Two-dimensional LiH³⁺ at a bond length of 0.25 in a trap: a short moment bootstrap, with its complete proof

An electron moves in the xz plane around two fixed nuclei on the z axis: A, of charge 3, at z = −0.125, and B, of charge 1, at z = 0.125. Its distances are a from A, b from B and r from the origin. A harmonic trap of frequency 20 is centred on the origin. E is the ground-state energy. In atomic units, without the constant Coulomb energy between A and B,
  H = −∇²/2 + V, with V = −3/a − 1/b + 200r².
A large variational calculation gives E ≈ −15.2999 (computed). The task is to bound E from below without a basis set, by a proof that can be checked by hand.

Use the elliptic coordinates λ = 4(a + b) and μ = 4(a − b), and let p = λ² − μ², so that λ ≥ 1, −1 ≤ μ ≤ 1 and V = 25(−1 + λ² + μ²)/8 − 32λ/p + 16μ/p. The lowest state is unique and has no nodes, so it is a function of λ and μ. With Δ = ∇²,
  |∇λ|² = 64(λ² − 1)/p, |∇μ|² = 64(1 − μ²)/p, ∇λ·∇μ = 0, Δλ = 64λ/p, Δμ = −64μ/p.

Let ψ be the lowest state, ⟨X⟩ the mean of X with weight |ψ|², and g = ∇ ln ψ. For any function f, ⟨f(H − E)⟩ = 0, which after integrating by parts reads
  ⟨f|g|²/2 + f(V − E) − Δf/4⟩ = 0.
For any vector field Y, integrating by parts gives
  ⟨Y·g + div Y/2⟩ = 0,
where div(h∇v) = ∇h·∇v + hΔv. Here Y and ∇f must stay bounded near the charges, have no jumps, and grow at most like a power, so that no boundary term is left. The bootstrap keeps a few of these identities, forgets that they come from a wave function, and allows any probability distribution of the configuration and of g that satisfies them. The bound is the lowest energy of any allowed distribution. An identity that this distribution already satisfies can't improve it alone. One that it violates may not either, if other distributions tie with it. To prove a bound, add the identities with multipliers, so that f and Y become sums. Completing the square in g gives
  ⟨f(V − E) − Δf/4 + div Y/2 − |Y|²/(2f)⟩ ≤ 0, provided that f ≥ 0.
So if the function in these brackets is nowhere negative with E₀ in place of E, then (E − E₀)⟨f⟩ ≥ 0, and E ≥ E₀. “Proved” means that this was verified rigorously for all configurations by Bernstein subdivision. Proved bounds are rounded outwards. Limits are for ε → 0⁺, and a vanishing probability can still add to a mean that is large there. The distributions are rounded, so they meet even the kept identities only to within about 3% of their terms.

Each round scans a list of 18 simple identities for single additions, taking each f with its matching Y. It also looks for groups, by adding all the identities up to some degree and, if they gain, dropping the least useful in turn. It sets aside additions that gain too little, are numerically doubtful, or would bring more than 6 new identities or 10 in all. Of the rest it keeps the one with the largest estimate of ln(old gap/new gap)/(n + 1), even if another has a better bound. Here n is the number of identities added, and the gap is to the computed E. Any other additions shown are picked afterwards, and only if their bounds are worse and don't nearly tie. The tests on the distributions also come afterwards, and play no part in the choice.

Start with (1) and (2):
  (1) f = 1: ⟨|g|²⟩/2 + 25⟨−1 + λ² + μ²⟩/8 − 32⟨λ/p⟩ + 16⟨μ/p⟩ − E = 0.
  (2) Y = ∇λ: ⟨∇λ·g⟩ + 32⟨λ/p⟩ = 0.
With f = 1 and Y = 1.5∇λ, E ≥ −61 is proved.
The allowed distribution with the lowest energy is about this one (computed), which no wave function has:
  probability 1 at λ = 1.18, μ = −1 (on the axis, 0.023 from A), with g = −1.5∇λ

Round 1. Some of the candidate identities, tested on this distribution with E = −61:
  (3) Y = ∇μ: ⟨∇μ·g⟩ − 32⟨μ/p⟩ = 0.
    Here the left side is 0 + 81.5 ≈ 81.5.
  (4) Y = λ∇λ: ⟨λ∇λ·g⟩ + 64⟨λ²/p⟩ − 32⟨1/p⟩ = 0.
    Here the left side is −113 + 227 − 82 ≈ 32.
  (5) Y = μ∇μ: ⟨μ∇μ·g⟩ + 32⟨1/p⟩ − 64⟨μ²/p⟩ = 0.
    Here the left side is 0 + 82 − 163 ≈ −81.
  (6) Y = μ²∇μ: ⟨μ²∇μ·g⟩ + 64⟨μ/p⟩ − 96⟨μ³/p⟩ = 0.
    Here the left side is 0 − 163 + 245 ≈ 82.
Adding identities to those kept so far would give (computed):
  (3), (4) and (5): E ≥ −16.0
  (5): E ≥ −26.6
  (6): E ≥ −32.0
  (4): E ≥ −58.4
Keep (3), (4) and (5). Leaving one of them out would give, for example (computed):
  (3) and (4) alone: E ≥ −22.2
  (3) and (5) alone: E ≥ −19.7
With none left out, the optimum is near f = 1 and Y = (0.705 + 0.187λ)∇λ + (0.5 − 0.108μ)∇μ.
The search goes on, and adds identities in two more rounds. A short proof is then sought for each round in turn, from the last back, and this is the latest round that gives one. The best bound proved along the way, by Bernstein subdivision, is E ≥ −15.69, with f = 1 + 0.0045λ² and Y = (0.7353 + 0.141λ + 0.025λ²)∇λ + (0.517 − 0.108μ − 0.015μ²)∇μ.

No short proof is found for E₀ = −16.1, so settle for E₀ = −16.3. Try larger and larger scales for the multipliers, rounding them to whole numbers one at a time and optimizing the rest again. The shortest proof found has f = 100 and Y = (70 + 19λ)∇λ + (50 − 11μ)∇μ. Then
  Δf = 0
  div Y = −128(15 − 35λ + 25μ − 19λ² − 11μ²)/p
  |Y|² = 64(70 + 19λ)²(λ² − 1)/p + 64(1 − μ²)(50 − 11μ)²/p
  U = f(V − E₀) − Δf/4 + div Y/2 = 0.5(5p(527 + 125λ² + 125μ²) − 128(15 + 15λ − 19λ² − 11μ²))/p
No term of f is negative, so it remains to show that 2fU ≥ |Y|². Multiply by D = λ² − μ², which is positive:
  2DU = −1920 − 1920λ + 5067λ² − 1227μ² + 625λ⁴ − 625μ⁴
  D|Y|² = −153600 − 170240λ − 70400μ + 290496λ² − 152256μ² + 170240λ³ + 70400μ³ + 23104λ⁴ − 7744μ⁴
  N = D(2fU − |Y|²) = −38400 − 21760λ + 70400μ + 216204λ² + 29556μ² − 170240λ³ − 70400μ³ + 39396λ⁴ − 54756μ⁴
Put λ = 1 + w and μ = 2v − 1, with 0 ≤ v ≤ 1 and w ≥ 0. Then
  N = 38224v + 57512w − 351120v² − 58140w² + 1188992v³ − 12656w³ − 876096v⁴ + 39396w⁴
    = 30w(1 − w)²(1469 + 1000w) + 9000v(1 − v)(2 − 9v)² + 8v(1 − v)(278 + 1388v + 18387v²) + 13442w + 3274w³ + 9396w⁴
In the final forms, every term is a product of squares and of factors that are nonnegative in the allowed ranges, so N ≥ 0 everywhere, and E ≥ −16.3.